Temple's bound for an excited level of HeH₂³⁺ as a bent triatomic

Nuclei 1–3, of charges 2, 1, 1, are fixed in the xy plane with R₁₂ = 2, R₂₃ = 2 and an angle of 90° at 2, which the x axis bisects. An electron in ℝ³, at distances r₁, r₂, r₃ from them, has H = −½Δ − 2/r₁ − 1/r₂ − 1/r₃ in atomic units. We enclose the lowest level E that transforms like z under Cs, about the centroid, from a trial function's mean ⟨H⟩ and variance σ².

Bounds are rounded outwards (lower ones down, upper ones up), and gaps come from the printed numbers. Each basis's ⟨H⟩ and Eckart's numerator are rounded up, and ρ and Eckart's denominator down.

The point group is Cs, and no two sites are equivalent. The distances, which the sums use unrounded, are
site | to 1 | to 2 | to 3 | others' charge/distance, summed
1 | 0 | 2 | 2.83 | 0.854
2 | 2 | 0 | 2 | 1.50
3 | 2.83 | 2 | 0 | 1.21

All trial functions below have E's symmetry. If ρ is at most the next level of that symmetry, then ⟨(H−E)(H−ρ)⟩ ≥ 0, so E ≥ ⟨H⟩ − σ²/(ρ − ⟨H⟩) once ⟨H⟩ < ρ. Birman–Schwinger with N Sturmian shells on each of the 3 sites and a bounded tail certifies these floors under the first three such levels:
N | lowest | second | third | time
2 | −1.45 | −1.15 | −1.03 | 10 ms
4 | −1.28 | −0.877 | −0.770 | 10 ms
6 | −1.27 | −0.857 | −0.762 | 20 ms
8 | −1.27 | −0.854 | −0.762 | 50 ms
12 | −1.26 | −0.853 | −0.761 | 0.7 s
14 | −1.260 | −0.8525 | −0.7608 | 2.7 s
So take ρ = −0.853.

Now give each site Gaussians with exponents 0.015×2.5ʲ, j = 0–16 for p, 0–7 for d and 2–5 for f, and keep their combinations of that symmetry; the interval integrals take 1.5 s. Temple uses the Ritz vector, and Lehmann's bound is Temple's maximized over the basis, which grows in j or in angular momentum, whichever gives the smaller σ². The split is the percentage of σ² within 0.1 of a site, from 0.1 to 1, and beyond 1 (uncertified).
basis | size | ⟨H⟩ | σ² ≤ | split | Temple | Lehmann | its gap/(−E)
p, j≤4 | 15 | −1.233 | 0.0669 | 1/58/41 | −1.41 | −1.36 | 10%
p, j≤6 | 21 | −1.2397 | 0.0298 | 3/28/69 | −1.317 | −1.306 | 5.3%
pd, j≤6 | 63 | −1.2587 | 0.00726 | 12/65/23 | −1.277 | −1.271 | 0.98%
pd, j≤8 | 75 | −1.25887 | 0.00228 | 13/17/70 | −1.2645 | −1.2640 | 0.41%
pdf, j≤8 | 111 | −1.25940 | 0.000583 | 55/22/23 | −1.2609 | −1.2605 | 0.087%
pdf, j≤11 | 120 | −1.259403 | 0.000178 | 6/18/76 | −1.25985 | −1.25976 | 0.028%
pdf, j≤16 | 135 | −1.259403 | 0.000172 | 3/18/79 | −1.25983 | −1.25974 | 0.027%
In the last row Temple's bound is 0.000172/0.406 ≈ 0.00042 under ⟨H⟩, and beats the Sturmian floor −1.260.

Raising the top exponent from 23 to 358 divides σ² by 3.3 and lifts Temple's bound by 0.0011, while the unrounded ⟨H⟩ moves by 1×10⁻⁶. In the row pd, j≤6, Lehmann's vector cuts Temple's error, measured from −1.259403, 1.5-fold although only 69% of it is the wanted state; 31% is the last row's second Ritz state, at −0.852.

Leaving out some of the 135 functions moves the two unrounded bounds as follows:
left out | ⟨H⟩ rises by | Lehmann falls by
j>8 | 1.0×10⁻⁶ | 0.00073
exponents up to 0.0375 | 2.7×10⁻⁶ | 1.3×10⁻⁵
d | 0.012 | 0.021
f | 0.00053 | 0.0026
those on {1} | 0.035 | 0.028
those on {2} | 0.0034 | 0.0067
those on {3} | 0.0012 | 0.0014

With ρ = −1.15 from N = 2, Temple's last gap would be 0.0016 in place of 0.00042. Lehmann's method with two levels under ρ = −0.761 gives E ≥ −1.25967. Its floor for the second level of this symmetry is no better than the Sturmian one, which, with the second Ritz value, puts that level in [−0.85250, −0.85228], which is [0.40690, 0.40739] above E. By Eckart's inequality, at most (⟨H⟩ − E)/(ρ − E) ≤ 0.00027/0.406 ≤ 0.00067 of the last Ritz vector's squared norm lies outside the true state. Altogether −1.25967 ≤ E ≤ −1.259403.